A donor with mass ratio 2 in a magnetic field of 1: finding a lower bound with a short, complete proof

An electron moves at distance r from a charge 1 fixed at the origin, and at distance ρ from the z axis. Its mass is 2 along z and 1 across, so throughout, the z terms of ∇² and of products of gradients are divided by 2. A magnetic field of strength 1 is parallel to z. In the symmetric gauge, and with spin left out, it adds 1²/8 times the squared distance from the axis. E is the lowest level with angular momentum 0 about the z axis. In the crystal's effective atomic units
  H = −∇²/2 + V, with V = ρ²/8 − 1/r.
A large variational calculation gives a computed E, which guides the searches but is not used in the proofs. The task is to prove a lower bound without a basis set, and to find an upper bound.

The configurations are 0 ≤ ρ ≤ r. The lowest state is unique and has no nodes, so it is a function of r and ρ. With Δ = ∇²,
  |∇r|² = 1/2 + ρ²/(2r²), |∇ρ|² = 1, ∇r·∇ρ = ρ/r, Δr = 2/r − ρ²/(2r³), Δρ = 1/ρ.

The local energy of φ = exp(−S) is
  W = Hφ/φ = V + ΔS/2 − |∇S|²/2.
For any state ψ of this form, integration by parts gives ⟨ψ|H − W|ψ⟩ = ∫|∇ψ − ψ∇φ/φ|²/2 ≥ 0, so E ≥ inf W (Barta's inequality). Here S must be finite inside the region. It may have cusps, but no kink across a surface, which would add a delta function to W. To be checked by hand, the proof must be short, so allow at most 20 terms in the numerator of W minus a constant, as one fraction in r and ρ. Limits are for ε → 0⁺. Proved bounds are rounded outwards, the window comes from the printed bounds, and its percentage is rounded up.

A beam search adds simple terms to S one at a time, within that limit, with constants sized from the variational calculation. At each step it keeps up to three forms of S, judged by their gap to the computed E and the length of the numerator, and in all it tries about 55. The steps below retrace the winning form, and show in hindsight that all but the last fall short of the final bound. Each new term is compared with others that are picked afterwards, from those that do clearly worse, or from the best few of those that are too long for the search.

Start with S = αr, for which
  W = (α − 1)/r − αρ²/(4r³) − α²/4 − α²ρ²/(4r²) + ρ²/8.
A search over simple configurations finds one that bounds inf W from above.
  At r = 0.5, ρ = 0.5 (perpendicular to the axis), W is W₁ = −α²/2 + 3α/2 − 63/32.
So inf W ≤ W₁ = −27/32 − (2α − 3)²/8. Whatever the coefficients, that is at most −0.84.

Some candidates for a term βf, with all the coefficients optimized (computed):
  f | terms in the numerator | best β | inf W
  ρ⁴/(0.5 + r)⁴ | 43 | −0.83 | −0.75
  ln(1 + ρ) | 15 | no gain (meaning under about 1% of what is left to gain)
  ρ²/r | 8 | −0.28 | −0.61
  ρ⁶/r⁵ | 13 | −0.070 | −0.70
  r² | 8 | no gain
  ρ²/(0.5 + r) | 19 | −0.43 | −0.74
Another candidate within the limit, ρ³/r², does better at this step. But the winning form has f = ρ²/r, for which Δf = 4/r − 5ρ²/r³ + 3ρ⁴/(2r⁵), so that S = αr + βρ²/r and
  W = (α + 2β − 1)/r − (α + 10β)ρ²/(4r³) + 3βρ⁴/(4r⁵) − 2β²ρ²/r² + ρ²/8 − (α − βρ²/r²)²/4 − ρ²(α − βρ²/r²)²/(4r²) − 2βρ²(α − βρ²/r²)/r².
A search over simple configurations finds a few that bound inf W from above.
  At r = ε, ρ = 0 (at the origin, along the axis), εW tends to C₁ = α + 2β − 1, which must not be negative.
  At r = 0.5, ρ = 0.5 (perpendicular to the axis), W is W₁ = −α²/2 − αβ − β²/2 + 3α/2 + β/2 − 63/32.
  At r = 1/ε, ρ = 0 (far away, along the axis), W tends to W₂ = −α²/4.
So inf W ≤ W₁/2 + W₂/2 + C₁/5 = −3α²/8 − αβ/2 − β²/4 + 19α/20 + 13β/20 − 379/320 = −931/1600 − (15α + 10β − 19)²/600 − (10β − 1)²/1200. Whatever the coefficients, that is at most −0.58.

Some candidates for a term γf, with all the coefficients optimized (computed):
  f | terms in the numerator | best γ | inf W
  ρ³/r² | 15 | −0.095 | −0.577
  ρ⁴/r³ | 11 | −0.045 | −0.571
  ρ⁴/(r³(2 + r)) | 33 | −0.14 | −0.566
  ln(2 + r) | 17 | no gain
  r² | 12 | no gain
  ρ⁴/r² | 14 | −0.041 | −0.608
The winning form has f = ρ⁴/r³, for which Δf = 16ρ²/r³ − 24ρ⁴/r⁵ + 15ρ⁶/(2r⁷), so that S = αr + βρ²/r + γρ⁴/r³ and
  W = (α + 2β − 1)/r − (α + 10β − 32γ)ρ²/(4r³) + 3(β − 16γ)ρ⁴/(4r⁵) + 15γρ⁶/(4r⁷) + ρ²/8 − (α − βρ²/r² − 3γρ⁴/r⁴)²/4 − (2βρ/r + 4γρ³/r³)²/2 − ρ(2βρ/r + 4γρ³/r³)(α − βρ²/r² − 3γρ⁴/r⁴)/r − ρ²(α − βρ²/r² − 3γρ⁴/r⁴)²/(4r²).
A search over simple configurations finds a few that bound inf W from above.
  At r = 0.75, ρ = 0.5 (at 42° to the axis), W is W₁ = −13α²/36 − 46αβ/81 − 88αγ/243 − 412β²/729 − 1952βγ/2187 − 2368γ²/6561 + 32α/27 + 112β/81 + 1472γ/729 − 125/96.
  At r = 0.5, ρ = 0.5 (perpendicular to the axis), W is W₂ = −α²/2 − αβ − αγ − β²/2 − βγ − γ²/2 + 3α/2 + β/2 − γ/2 − 63/32.
  At r = 1/ε, ρ = 0 (far away, along the axis), W tends to W₃ = −α²/4.
So inf W ≤ 21W₁/50 + 19W₂/50 + W₃/5 = −47α²/120 − 167αβ/270 − 431αγ/810 − 2077β²/4860 − 5503βγ/7290 − 14941γ²/43740 + 961α/900 + 2081β/2700 + 15991γ/24300 − 259/200, which is concave. Whatever the coefficients, that is at most −0.56.

Some candidates for a term δf, with all the coefficients optimized (computed):
  f | terms in the numerator | best δ | inf W
  ρ²/(0.5 + r)² | 48 | −0.21 | −0.551
  ρ⁶/r⁵ | 14 | −0.013 | −0.567
  ρ² | 14 | 0.053 | −0.543
  ρ⁴/r² | 18 | 0.031 | −0.561
  ρ | 15 | no gain
  ρ²/(2 + ρ) | 55 | 0.12 | −0.557
The winning form has f = ρ², for which Δf = 4, so that S = αr + βρ²/r + γρ⁴/r³ + δρ².
The optimum has α ≈ 1.54, β ≈ −0.255, γ ≈ −0.0651 and δ ≈ 0.0531. To leave room to round the coefficients, aim for E ≥ −0.55. No short proof of that is found, so settle for E ≥ −0.557. The best bound proved along the way is E ≥ −0.55, with S = 31r/20 − ρ²/(4r) − ρ⁴/(15r³) + ρ²/20, but its proof is not short enough to check by hand.

Round the coefficients to fractions one at a time, optimizing the rest again. Repeat with larger denominators, and keep the shortest proof found. With S = 31r/20 − ρ²/(4r) − ρ⁴/(15r³) + ρ²/20,
  ∂S/∂r = 31/20 + ρ²/(4r²) + ρ⁴/(5r⁴)
  ∂S/∂ρ = −ρ/(2r) − 4ρ³/(15r³) + ρ/10
  ΔS = 21/(10r) − 71ρ²/(120r³) + 49ρ⁴/(40r⁵) − ρ⁶/(2r⁷) + 1/5
Multiply W + 0.557 by D = 72000r¹⁰, which is positive, one part at a time:
  D(V + 0.557) = −72000r⁹ + 40104r¹⁰ + 9000r¹⁰ρ²
  DΔS/2 = 75600r⁹ − 21300r⁷ρ² + 44100r⁵ρ⁴ − 18000r³ρ⁶ + 7200r¹⁰
  D|∇S|²/2 = 45(31r⁴ + 5r²ρ² + 4ρ⁴)²(r² + ρ²) − 120r²ρ²(15r² + 8ρ² − 3r³)(31r⁴ + 5r²ρ² + 4ρ⁴) + 40r⁴ρ²(15r² + 8ρ² − 3r³)²
    = 43245r¹⁰ + 10395r⁸ρ² − 2925r⁶ρ⁴ + 4645r⁴ρ⁶ − 1320r²ρ⁸ + 720ρ¹⁰ + 7560r⁹ρ² − 120r⁷ρ⁴ + 1440r⁵ρ⁶ + 360r¹⁰ρ²
  N = D(W + 0.557) = 3600r⁹ − 21300r⁷ρ² + 44100r⁵ρ⁴ − 18000r³ρ⁶ + 4059r¹⁰ − 10395r⁸ρ² + 2925r⁶ρ⁴ − 4645r⁴ρ⁶ + 1320r²ρ⁸ − 720ρ¹⁰ − 7560r⁹ρ² + 120r⁷ρ⁴ − 1440r⁵ρ⁶ + 8640r¹⁰ρ²
Put ρ = rv, with r ≥ 0 and 0 ≤ v ≤ 1. Then
  N = 3600r⁹ + 4059r¹⁰ − 21300r⁹v² − 10395r¹⁰v² − 7560r¹¹v² + 44100r⁹v⁴ + 8640r¹²v² + 2925r¹⁰v⁴ + 120r¹¹v⁴ − 18000r⁹v⁶ − 4645r¹⁰v⁶ − 1440r¹¹v⁶ + 1320r¹⁰v⁸ − 720r¹⁰v¹⁰
Rounding each coefficient down gives N ≥ 10Q, where
  Q = r⁹Q₁
  Q₁ = 360 + 405r − 2130v² − 1040rv² − 756r²v² + 4410v⁴ + 864r³v² + 292rv⁴ + 12r²v⁴ − 1800v⁶ − 465rv⁶ − 144r²v⁶ + 132rv⁸ − 72rv¹⁰
    Its terms come closest to cancelling near r = 0.99, v² = 1, so try simple squares, including some that are small there, and choose among them by linear programming:
    = 5(14 + 5v²)(2 − 7v² + 5v⁴)² + 20r(1 − v⁴)(4 − 7v²)² + 34rv²(3 − 5r + 2v⁴)² + 60v²(1 − v⁴)(3v² − 2r)² + 799v⁶(1 − r)² + v²(1 − v²)(70r + 11r² + 4rv² + 23r²v² + 15v⁴ + 21rv⁴ + 135v⁶ + 84rv⁸) + (1 − v²)⁴(80 + 85r + 50v² + 44rv² + 84rv⁴) + 13r²v² + 14r³v² + 41v⁶
In the final forms, every term is a product of squares and of factors that are nonnegative in the allowed ranges, so W ≥ −0.557 everywhere, and E ≥ −0.557.

For an upper bound, try ψ = P exp(−S), with S = αr and P a polynomial. With the parameters optimized (computed), a constant polynomial gives −0.4559.
For one more term in it, eight candidates are tried. The best, and a few of those that do clearly worse, would give:
  r⁴: −0.4603
  ρ⁴: −0.4588
  r: −0.4640
Keep r.
The other seven are tried for the next term, and are listed in the same way:
  r² − ρ²: −0.4735
  r³: −0.4653
  ρ²: −0.4770
Keep ρ².

Take S = 9r/4 and P = 3 + 3r + 2ρ². By the variational principle E ≤ ⟨WP² + |∇P|²/2⟩/⟨P²⟩, where ⟨X⟩ is the mean of X with weight exp(−2S). Here
  W = V + ΔS/2 − |∇S|²/2 = 5/(4r) − 9ρ²/(16r³) − 81/64 − 81ρ²/(64r²) + ρ²/8
  P² = 9 + 18r + 9r² + 12ρ² + 12rρ² + 4ρ⁴
  |∇P|²/2 = 9/4 + 9ρ²/(4r²) + 12ρ²/r + 8ρ²
Averaged over directions, ρ² → 2r²/3, ρ⁴ → 8r⁴/15 and ρ⁶ → 16r⁶/35. The radial integral has the weight r², with r from 0 to ∞. Every integrand is then a polynomial times an exponential, and ∫rⁿ exp(−kr) = n!/kⁿ⁺¹.
With the exact means, ⟨P²⟩ ≈ 38.214 and ⟨WP² + |∇P|²/2⟩ ≈ −18.208, which proves E ≤ −0.4764.

Together, −0.557 ≤ E ≤ −0.4764, a window of 0.0806. The continuum starts at 0.5, so the state is bound, and the window is at most 8.3% of its binding energy.